A particle in a polyiamond of 25 triangles

·· ▼A ▲B ▼C ▲D ▼E ··
▼F ▲G ▼H ▲I ▼J ▲K ▼L
▲M ▼N ▲O ▼P ▲Q ▼R ··
▼S ▲T ▼U ▲V ▼W ▲X ··
·· ·· ·· ▼Y ·· ·· ··

These equilateral triangles of side 1 are joined along their common edges. Bound the lowest eigenvalue λ₁ of the continuum −∇² with hard walls. How much must be known about the higher levels?

Bounds are rounded outwards (lower ones down, upper ones up), and the tabulated levels μ are rounded down and Ritz values up. Gaps come from the printed bounds.

The area is 25√3/4, so Faber–Krahn gives λ₁ ≥ 1.678. Along the three lattice directions, chord lengths ℓ are at most (4, 4, 4) in G, H and I; (4, 4, 3) in B, J, K, N, O, P, Q, U, V and W; (4, 3, 3) in C, D and R. Each chord costs at least π²/ℓ², |∇ψ|² is 2/3 of the three squared derivatives' sum, and no triangle, listed or not, has a smaller Σ1/ℓ² than the first, so λ₁ ≥ (2π²/3)(1/16 + 1/16 + 1/16) ≥ 1.233.

Crouzeix–Raviart functions are linear on each triangle and match only at edge midpoints. Their lowest level μ obeys μu = 16u − 4s, where s sums u over the other edges of an edge's two triangles. By Collatz–Wielandt, the largest s/u for any positive u on the 29 inner edges bounds μ from below:

edge | u | s | s/u ≤
AB | 26 | 33 + 59 = 92 | 3.539
BC | 33 | 26 + 59 + 31 = 116 | 3.516
BH | 59 | 26 + 33 + 68 + 84 = 211 | 3.577
CD | 31 | 33 + 24 + 53 = 110 | 3.549
DE | 24 | 31 + 53 = 84 | 3.500
DJ | 53 | 31 + 24 + 80 + 55 = 190 | 3.585
FG | 37 | 68 + 63 = 131 | 3.541
GH | 68 | 59 + 37 + 63 + 84 = 243 | 3.574
GN | 63 | 37 + 68 + 44 + 76 = 225 | 3.572
HI | 84 | 59 + 68 + 80 + 94 = 301 | 3.584
IJ | 80 | 53 + 84 + 94 + 55 = 286 | 3.575
IP | 94 | 84 + 80 + 91 + 82 = 337 | 3.586
JK | 55 | 53 + 80 + 26 + 37 = 196 | 3.564
KL | 26 | 55 + 37 = 92 | 3.539
KR | 37 | 55 + 26 + 50 = 131 | 3.541
MN | 44 | 63 + 17 + 76 = 156 | 3.546
MS | 17 | 44 + 16 = 60 | 3.530
NO | 76 | 63 + 44 + 91 + 73 = 271 | 3.566
OP | 91 | 94 + 76 + 73 + 82 = 325 | 3.572
OU | 73 | 76 + 91 + 40 + 53 = 260 | 3.562
PQ | 82 | 94 + 91 + 50 + 59 = 294 | 3.586
QR | 50 | 37 + 82 + 59 = 178 | 3.560
QW | 59 | 82 + 50 + 48 + 30 = 210 | 3.560
ST | 16 | 17 + 40 = 57 | 3.563
TU | 40 | 73 + 16 + 53 = 142 | 3.550
UV | 53 | 73 + 40 + 48 + 29 = 190 | 3.585
VW | 48 | 59 + 53 + 29 + 30 = 171 | 3.563
VY | 29 | 53 + 48 = 101 | 3.483
WX | 30 | 59 + 48 = 107 | 3.567

So μ ≥ 16 − 4×147/41 = 68/41, from PQ. Liu's bound 1/λ₁ ≤ 1/μ + (0.1893h)² allows for what such functions miss on triangles of side h. With h = 1 it gives λ₁ ≥ 1.565. From above, take a continuous piecewise linear ψ with these values on the lattice with h = 1/2, where dots lie on the wall:

     ·   ·   ·   ·   ·   ·   ·
       ·   3   5   5   3   ·
 ·   ·   ·   9  11   8   ·   ·   ·
   ·   4  11  16  15   9   3   ·
     ·  11  17  19  15   7   ·
   ·   8  15  19  17   9   ·
 ·   4  10  15  15  10   ·
   ·   4   7   9   8   3   ·
     ·   ·   ·   3   ·   ·   ·
               ·   ·
                 ·

With Σψ² = 4001 and Σψψ′ = 10398 over neighbouring pairs, λ₁ ≤ 32(12003 − 10398)/(12003 + 10398) ≤ 2.293. On finer meshes, the same two methods give:

h | edges | μ | lower | upper | gap/upper | time
1/2 | 133 | 1.951539 | 1.918 | 2.283 | 16% | 10 ms
1/4 | 566 | 2.036 | 2.026 | 2.154 | 5.9% | 30 ms
1/8 | 2332 | 2.0679 | 2.065 | 2.112 | 2.2% | 60 ms
1/16 | 9464 | 2.080 | 2.079 | 2.098 | 0.91% | 0.6 s (also bounding λ₂ to λ₅)

The finest mesh also proves λ₂ ≥ ρ = 4.5. For a normalized trial state u of energy Λ < ρ and a field σ with div σ = −Λu, let η² = ∫|σ − ∇u|². Lehmann–Goerisch gives 1/λ₁ ≤ 1/Λ + ρη²/(Λ²(ρ − Λ)).

degree | triangles | η² | lower | upper Λ | gap/upper | time
2 | 100 | 0.032 | 2.052 | 2.111 | 2.8% | 20 ms
4 | 100 | 0.0077 | 2.078 | 2.0932 | 0.73% | 30 ms
2 | 212, graded | 0.0046 | 2.0839 | 2.0925 | 0.41% | 20 ms
4 | 324, graded | 3.67×10⁻⁵ | 2.088342 | 2.088411 | 0.0033% | 70 ms

Keep degree 4 without grading, whose lowest Ritz values are 2.094, 4.528, 5.891 and 8.254. With n states, ρ must bound level n + 1 and exceed the n-th of these.

n | source of ρ | ρ | λ₁ ≥ | gap/2.094
1 | two equal discs (Krahn–Szegő) | 3.35 | 2.072 | 1.1%
1 | h = 1/2 | 4.06 | 2.077 | 0.81%
1 | h = 1/4 | 4.36 | 2.078 | 0.76%
1 | h = 1/16 | 4.50 | 2.078 | 0.76%
2 | h = 1/16 | 5.85 | 2.081 | 0.62%
4 | h = 1/16 | 8.54 | 2.083 | 0.53%